Ground-state conditions on ⟨X⟩ for the transverse-field Ising ferromagnet on the stacked martini lattice, J = (−1, −1, −1, −1), h = 1.5

Spins 1/2 with Pauli matrices X, Y, Z sit on the infinite stacked martini lattice (identical layers directly above each other). Its 3D cell has four sites (A1 to A3, B), and B(0,−1,0) is B shifted by (0,−1,0) cells. Each cell's ten bonds form four symmetry classes:
class 1, J₁ = −1: A1–A2, A1–A3, A2–A3 (in a layer, making triangles)
class 2, J₂ = −1: A1–B(0,−1,0), A2–B(−1,0,0), A3–B (in a layer, making three-arm stars)
class 3, J₃ = −1: A1–A1(0,0,1), A2–A2(0,0,1), A3–A3(0,0,1) (between layers, making chains)
class 4, J₄ = −1: B–B(0,0,1) (between layers, making chains)
H = Σ J ZᵢZⱼ − h Σ Xᵢ counts each bond once, with h = 1.5. Bound x(A), the mean of ⟨X⟩ over the A sites, from both sides, for every periodic state that has the least energy per site, e.

Bounds and ranges are rounded outwards (lower ends down, upper ends up). Widths and percentages come from the printed numbers.

Let z₁, z₂, z₃, z₄ be the means of ⟨ZZ⟩ over each class and x(A), x(B) those of ⟨X⟩ over each letter's sites. Then e = −0.75 z₁ − 0.75 z₂ − 0.75 z₃ − 0.25 z₄ − 1.125 x(A) − 0.375 x(B). A ground state is stationary, ⟨[H, O]⟩ = 0 for any local O. It is also stable, ⟨P†[H, P]⟩ ≥ 0, as no local operator P can lower its energy (Bratteli–Kishimoto–Robinson). Both conditions are linear in the state, so they survive averaging over symmetries.

Call A1 site 0 and its neighbours A2, A3, B(0,−1,0), A1(0,0,1), A1(0,0,−1) sites 1 to 5. Then
  [H, Z₀]/2i = 1.5 Y₀
  [H, Y₀]/2i = −1.5 Z₀ + X₀Z₁ + X₀Z₂ + X₀Z₃ + X₀Z₄ + X₀Z₅
For P = aZ₀ + ibY₀, stability reads a²(1.5 x(A)) + 2ab(1.5) + b²(1.5 x(A) + 2z₁ + z₂ + 2z₃) ≥ 0 for all real a and b. So x(A) > 0 and, since |⟨ZZ⟩| ≤ 1, the determinant gives 1.5 x(A)² + 5x(A) ≥ 1.5. That alone proves x(A) ≥ 0.276.
Stationarity of Y₀Z₁, with equivalent strings merged, is
  x(A) + 1.5 ⟨Y₀Y₁⟩ − 1.5 z₁ + ⟨X₀Z₁Z₂⟩ + ⟨X₀Z₁Z₃⟩ + 2⟨X₀Z₁Z₄⟩ = 0.

Any state bounds e from above. These repeat a unit along the given cell vectors, perhaps with commuting or disjoint gates on top, so that interval arithmetic can evaluate them on the infinite lattice.
optimized unit | repeated by | e ≤
four unentangled spins | (1,0,0) (0,1,0) (0,0,1) | −2.725 + 10⁻⁶
four spins with 10 commuting gates exp(−iθSᶻSᶻ), one a bond, in local axes | (1,0,0) (0,1,0) (0,0,1) | −2.7262
one 16-site cluster | (1,0,0) (0,1,0) (0,0,4) | −2.7258
one 16-site cluster joined by four 4-site gates | (1,0,0) (0,1,0) (0,0,4) | −2.7262

The matrix ⟨P†Q⟩ over any list of operators is positive semidefinite in every state. A ground state averaged over symmetries keeps its energy, so entries can be equated under translations and 12 point operations, and many vanish or coincide by spin symmetries and time reversal. Optimizing over the remaining entries, or moments, is a semidefinite program, whose dual certificate is verified in interval arithmetic. Lists are centred on A1 and B, with 1 included, and reach is the sum of an operator's sites' distances from the centre, in bonds. This positivity uses X, Y, Z to reach 1 (18+18); H's own bond strings to reach 2 (6+5); other Pauli strings on bonds to reach 2 (48+40); products of spins two steps apart to reach 2 (189+216). Stability uses X, Y, Z to reach 1 (18+18); bond strings to reach 1 (45+45). The equations come from those short products O of two listed operators whose commutator needs no new moment. Each row minimizes and maximizes x(A), and also e where no trial energy is assumed.
row | constraints | moments | equations | x(A) | width, of the possible 2 | e | seconds for x(A)
1 | positivity, and e at most the unentangled state's | 1460 | 0 | 0.268 to 0.346 | 3.9% | ≥ −2.7277 | 4
2 | positivity, and e at most the best trial state's | 1460 | 0 | 0.278 to 0.335 | 2.9% | ≥ −2.7277 | 5
3 | positivity and stationarity, with no trial state | 1460 | 49 | −0.869 to 0.840 | 85% | −2.7275 to 2.3119 | 4
4 | row 3, and stability for P on one site | 1460 | 49 | 0.299 to 0.837 | 27% | −2.7275 to −1.5281 | 5
5 | row 3, and stability for sums of one-site operators | 1460 | 49 | 0.300 to 0.826 | 26% | −2.7275 to −1.6585 | 4
6 | row 5, with bond strings in those sums | 1460 | 49 | 0.303 to 0.802 | 25% | −2.7275 to −1.8051 | 6
7 | row 6 without stationarity | 1460 | 0 | 0.303 to 0.827 | 26% | −2.7277 to −1.7765 | 6
8 | row 6, and e at most the best trial state's | 1460 | 49 | 0.303 to 0.310 | 0.35% | ≥ −2.7275 | 7
9 | row 8 with longer lists | 3166 | 279 | 0.303 to 0.307 | 0.20% | ≥ −2.7266 | 77

Row 9 takes X, Y, Z to reach 2 (54+60); H's own bond strings to reach 4 (26+28); three-spin products to reach 2 (270+270) for positivity and X, Y, Z to reach 2 (54+60); bond strings to reach 2 (54+45) for stability. The trial energy alone (row 2) leaves a window of 0.057, stability and stationarity alone (row 6) leave 0.499, and together (row 8) they leave 0.007. With no wavefunction at all, the conditions prove e ≤ −1.8051, which is weaker than even the unentangled state.

The rows' certificates aren't printed. Row 9 gives the best lower bound on e, and a trial state the best upper one. So −2.7266 ≤ e ≤ −2.7262. Quantum Monte Carlo on 768 sites at temperature 1/10 gives an uncertified −2.7260 ± 0.0005, which is 0.0002 above the upper bound, but within its error of it.
The result is 0.303 ≤ x(A) ≤ 0.307, from row 9. The unentangled state has 0.300, which is ruled out, and the best trial state has 0.303. Row 8 also bounds other symmetry-averaged means:
mean | proved range
z₁ | 0.904 to 0.909
z₂ | 0.904 to 0.909
z₃ | 0.904 to 0.909
ZZ on A1–B(0,−1,1) (2 steps apart) | 0.902 to 0.908
ZZ on A1–A2(0,0,1) (2 steps apart) | 0.902 to 0.908
ZZ on A1–A3(0,−1,1) (3 steps apart) | 0.899 to 0.909

At other fields, row 6 needs no trial state to give:
h | x(A) | e | width of e's range, relative to its lower end
0.5 | 0.100 to 0.686 | −2.5251 to −0.8370 | 67%
1 | 0.200 to 0.749 | −2.6005 to −1.3390 | 49%
2 | 0.408 to 0.846 | −2.9079 to −2.2672 | 22%
2.5 | 0.516 to 0.884 | −3.1445 to −2.7325 | 13%
3.5 | 0.742 to 0.937 | −3.7980 to −3.6788 | 3.1%